The spin of six strongly repelling electrons on a seven-site cluster with 15 bonds

The seven sites have one orbital each, and the 15 bonds are 1–2–…–7, 1–3, 1–6, 1–7, 2–6, 2–7, 3–6, 3–7, 4–6 and 4–7. The Hamiltonian is H = −t Σ hᵢⱼ + U Σ nᵢ↑nᵢ↓, where hᵢⱼ = Σσ (c†ᵢσ cⱼσ + h.c.) hops along a bond. Here t = −1, so energies are in units of |t|.

This finite Hubbard model holds six electrons, and E(S) is its lowest energy with total spin S. Which spin does the ground state have at large U, and from which U on can that be proved?

Each U that suffices for the proof is rounded up, as are bounds marked ≤, and any U up to which a trial state wins is rounded down. Ratios and percentages come from the printed numbers.

The one-electron levels are −1.87985, −1.52952, −1 (twice), −0.27208, 1.12124 and 4.56021. The fully polarized state fills the lowest six, for an energy of −4.5602 at any U. There is one hole, and the product of the matrix elements −t is positive around every loop, so Nagaoka's theorem puts that state among the lowest at U = ∞. Let T be the hopping, P project on states with no doubly occupied site, and Q = 1 − P. At U = ∞ only PTP is left.

S | multiplets in P | in Q | lowest of T | lowest of PTP
0 | 35 | 455 | −8.8187 | −3.5097
1 | 63 | 525 | −8.8187 | −4.2086
2 | 35 | 105 | −7.5613 | −4.4920
3 | 7 | 0 | −4.5602 | −4.5602

The septet wins at U = ∞, and since that state feels no repulsion, its energy E* ≈ −4.5602 is an upper bound at every U. For another spin, let γ be the height of PTP above E*, and κ the depth of T below E*, so that Q(H − E*)Q ≥ U − κ. With B = QTP, the Schur complement shows that this spin lies above E* once U > κ + ‖B(PTP − E*)⁻¹B†‖, and more crudely once U > κ + ‖B‖²/γ. For S = 2 the crude value is about 3.0011 + 18.552/0.0682. Keeping all of QHQ gives the exact U at which the spin passes E*. Each value is rounded up and verified (0.4 s in all), and covers every larger U.

S | κ | γ | ‖B‖² | U that suffices: crude | with the resolvent | with all of QHQ
0 | 4.2585 | 1.0505 | 27.563 | 30.5 | 18.5 | 12.4
1 | 4.2585 | 0.3516 | 25.223 | 76.0 | 28.9 | 23.3
2 | 3.0011 | 0.0682 | 18.552 | 276 | 63.9 | 59.8

So the ground state is a septet for every U ≥ 59.8. The crude test asks for 4.6 times that, and the resolvent for 1.07 times. Trial states show where full polarization fails. Moving the top electron to the lowest orbital with its spin reversed gains 3.0011, and costs U times the double occupancy Σ⟨nᵢ↑⟩⟨nᵢ↓⟩ = 2×0.7305×0.0934 + 2×0.8012×0.1645 + 0.6157×0.3916 + 0.5687×0.0877 + 0.7523×0.0048 ≈ 0.695. A Gutzwiller factor g on the doubly occupied amplitudes trades one for the other.

g | ⟨T⟩ − E* ≤ | double occupancy ≤ | beats E* for U <
1 | −3.0010 | 0.69469 | 4.31
0.7 | −2.8224 | 0.52716 | 5.35
0.5 | −2.3320 | 0.36258 | 6.43
0.3 | −1.2936 | 0.16997 | 7.61
0.2 | −0.5384 | 0.08342 | 6.45
0.1 | 0.3238 | 0.02225 | never

The best state with one reversed spin beats E* up to U = 59.7. The threshold for full polarization therefore lies between 59.7 and 59.8. The table's best Gutzwiller state gets to 13% of the latter. Uncertified values of E(S) − E*, for the spins that depend on U, are:

U | S = 0 | S = 1 | S = 2
2 | −2.519 | −2.547 | −1.830
5 | −1.152 | −1.260 | −0.902
10 | −0.218 | −0.480 | −0.389
20 | 0.387 | −0.058 | −0.144
50 | 0.781 | 0.189 | −0.014
100 | 0.916 | 0.271 | 0.028
200 | 0.983 | 0.311 | 0.048

Other electron numbers N < 7 go the same way.

N | E* | other S | κ | γ | ‖B‖² | U with the resolvent | with all of QHQ
2 | −3.4094 (S = 1) | 0 | 0.3503 | 0.2086 | 18.85 | 6.34 | 2.58
3 | −4.5200 (S = 1/2) | 3/2 | −0.1106 | 0.1106 | 0.00 | 0 | 0
4 | −5.4094 (S = 2) | 0 | 1.4093 | 0.6279 | 26.02 | 8.03 | 3.64
4 | the same | 1 | 0.8798 | 0.3377 | 21.30 | 10.9 | 6.89
5 | −5.6815 (S = 5/2) | 1/2 | 2.1372 | 0.4484 | 26.25 | 14 | 8.83
5 | the same | 3/2 | 1.6077 | 0.1491 | 21.18 | 24.2 | 20.2